An electron in a layer with image forces and a magnetic field: local-energy bounds

In effective atomic units, H = −½ d²/dz² − 0.25/z + ½(z − 0.5)² acts in the 1D continuum region 0 < z < 2, with ψ = 0 on both walls. The 1/z term is the attraction to an image charge. A magnetic field B = 1 lies in the plane of the walls, and the momentum along them centres its parabola at z = 0.5. Bound E, the lowest level, from both sides.

Bounds, including intermediate ones, are rounded outwards (lower ones down, upper ones up). Gaps and shortfalls come from the printed numbers.

The terms 0.125 − ½z + ½z² are at least 0. Removing the wall at z = 2 lowers every level, to the Coulomb level n = 1, so E ≥ −0.25²/(2·1²) = −0.03125. A share 0.16 of the kinetic energy holds −0.25/z above its level n = 1, −0.03125/0.16. The other 0.84 sees the empty cavity, whose lowest level exceeds 1.233, so E ≥ 0.84·1.233 − 0.03125/0.16 ≥ 0.8404. The tangent 0.25/z ≤ (3/32)/z² + 1/6 turns the empty cavity's Bessel order 1/2 into 1/4. That function's first positive zero exceeds 2.78, so E ≥ 2.78²/8 − 1/6 ≥ 0.7993.

Put z = 2x and write ψ = f(x). On 0 < x < 1,
  Hf = [−x f″ − (1 − x + 8x² − 16x³)f]/(8x).
The boundary conditions are f(0) = 0 and f(1) = 0. If f > 0 inside, E lies between the extremes of the local energy e = Hf/f (Barta). For e to stay finite, f needs f″(0) = −f′(0) and f″(1) = 0.

For f = a₀ + a₁x + a₂x² + a₃x³ + a₄x⁴ that means a₀ = 0, a₁ + 2a₂ = 0, a₀ + a₁ + a₂ + a₃ + a₄ = 0 and a₂ + 3a₃ + 6a₄ = 0, so f = 6x − 3x² − 7x³ + 4x⁴ = x(1 − x)(6 + 3x − 4x²). Then e = (51 − 41x + 68x² + 80x³ − 64x⁴)/(48 + 24x − 32x²), which is least near x = 0.26 and greatest at x = 1, so 0.88 ≤ E ≤ 2.35.

Degree 6 allows:
  f = x(1 − x)(6 + 3x − 5x² − 3x³ + 3x⁴) = 6x − 3x² − 8x³ + 2x⁴ + 6x⁵ − 3x⁶,
  f′ = 6 − 6x − 24x² + 8x³ + 30x⁴ − 18x⁵,
  f″ = −6 − 48x + 24x² + 120x³ − 90x⁴,
  8x·Hf = 57x² − 67x³ − 10x⁴ + 102x⁵ − 135x⁶ − 19x⁷ + 120x⁸ − 48x⁹,
  e = (57 − 10x − 20x² + 82x³ − 53x⁴ − 72x⁵ + 48x⁶)/(48 + 24x − 40x² − 24x³ + 24x⁴).
Expand both polynomials in x^j(1 − x)^(6 − j):
j | numerator | denominator | ratio
0 | 57 | 48 | 1.188
1 | 332 | 312 | 1.064
2 | 785 | 800 | 0.981
3 | 1042 | 1016 | 1.026
4 | 828 | 672 | 1.232
5 | 280 | 224 | 1.250
6 | 32 | 32 | 1.000
The denominators are positive, so f has no other zero and e is a weighted mean of the ratios. Rows 2 and 5 prove 0.981 ≤ E ≤ 1.250. Subdivision sharpens that to 1.000 ≤ E ≤ 1.188, with e least at x = 1.

Degree 10 does better:
  f = x(1 − x)(40 + 20x − 28x² − 38x³ + 18x⁴ + 36x⁵ − 23x⁶ − 2x⁷ + 3x⁸) = 40x − 20x² − 48x³ − 10x⁴ + 56x⁵ + 18x⁶ − 59x⁷ + 21x⁸ + 5x⁹ − 3x¹⁰,
  f′ = 40 − 40x − 144x² − 40x³ + 280x⁴ + 108x⁵ − 413x⁶ + 168x⁷ + 45x⁸ − 30x⁹,
  f″ = −40 − 288x − 120x² + 1120x³ + 540x⁴ − 2478x⁵ + 1176x⁶ + 360x⁷ − 270x⁸,
  8x·Hf = 348x² − 172x³ − 358x⁴ − 542x⁵ + 1828x⁶ − 1707x⁷ + 312x⁸ + 1046x⁹ − 1104x¹⁰ + 293x¹¹ + 104x¹² − 48x¹³,
  e = (348 + 176x − 182x² − 724x³ + 1104x⁴ − 603x⁵ − 291x⁶ + 755x⁷ − 349x⁸ − 56x⁹ + 48x¹⁰)/(320 + 160x − 224x² − 304x³ + 144x⁴ + 288x⁵ − 184x⁶ − 16x⁷ + 24x⁸).
Expand both polynomials in x^j(1 − x)^(10 − j):
j | numerator | denominator | ratio
0 | 348 | 320 | 1.08750
1 | 3656 | 3360 | 1.08810
2 | 17062 | 15616 | 1.09260
3 | 45916 | 42064 | 1.09157
4 | 78804 | 72384 | 1.08869
5 | 90497 | 83024 | 1.09001
6 | 70430 | 64456 | 1.09268
7 | 36653 | 33664 | 1.08879
8 | 12396 | 11416 | 1.08584
9 | 2496 | 2288 | 1.09091
10 | 226 | 208 | 1.08654
Rows 8 and 6, rounded outwards, prove 1.08584 ≤ E ≤ 1.09269. Subdivision sharpens that to 1.08653 ≤ E ≤ 1.09057, with e least at x = 1.

The next level is Δ ≈ 3.72 higher. Polynomials fitted to flatten e about a numerical solution's energy, checked exactly, give:
degree | lower | upper | gap/Δ | seconds
6 | 1.01 | 1.18 | 0.046 | 0.008
8 | 1.085 | 1.096 | 0.0030 | 0.02
10 | 1.08989 | 1.09026 | 9.9e-5 | 0.02
12 | 1.090063 | 1.090076 | 3.5e-6 | 0.02
15 | 1.090069692 | 1.090069704 | 3.2e-9 | 0.02

At E ≈ 1.090 the eigenfunction's series begins x − 0.5x² − 1.20x³ − 0.245x⁴ + 1.48x⁵, and f/40 begins x − 0.5x² − 1.2x³ − 0.25x⁴ + 1.4x⁵. The printed f of degree 10 has ⟨z⟩ ≈ 0.9363, against 0.9364 for the eigenfunction (both uncertified). Its bounds are 0.0011 Δ apart, while its mean energy is only 1.4e-8 Δ above E (from unrounded values). The comparison bounds fall short of the best upper bound by 0.30 Δ (free atom), 0.067 Δ (shared kinetic energy) and 0.078 Δ (inverse-square tangent).

The lowest level of H + gz is concave in g, with slope ⟨z⟩. Local-energy bounds put it above 1.0994297 at g = 0.01, above 1.0807027 at g = −0.01 and below 1.0900697 at g = 0. The two chords give 0.93600 ≤ ⟨z⟩ ≤ 0.93670.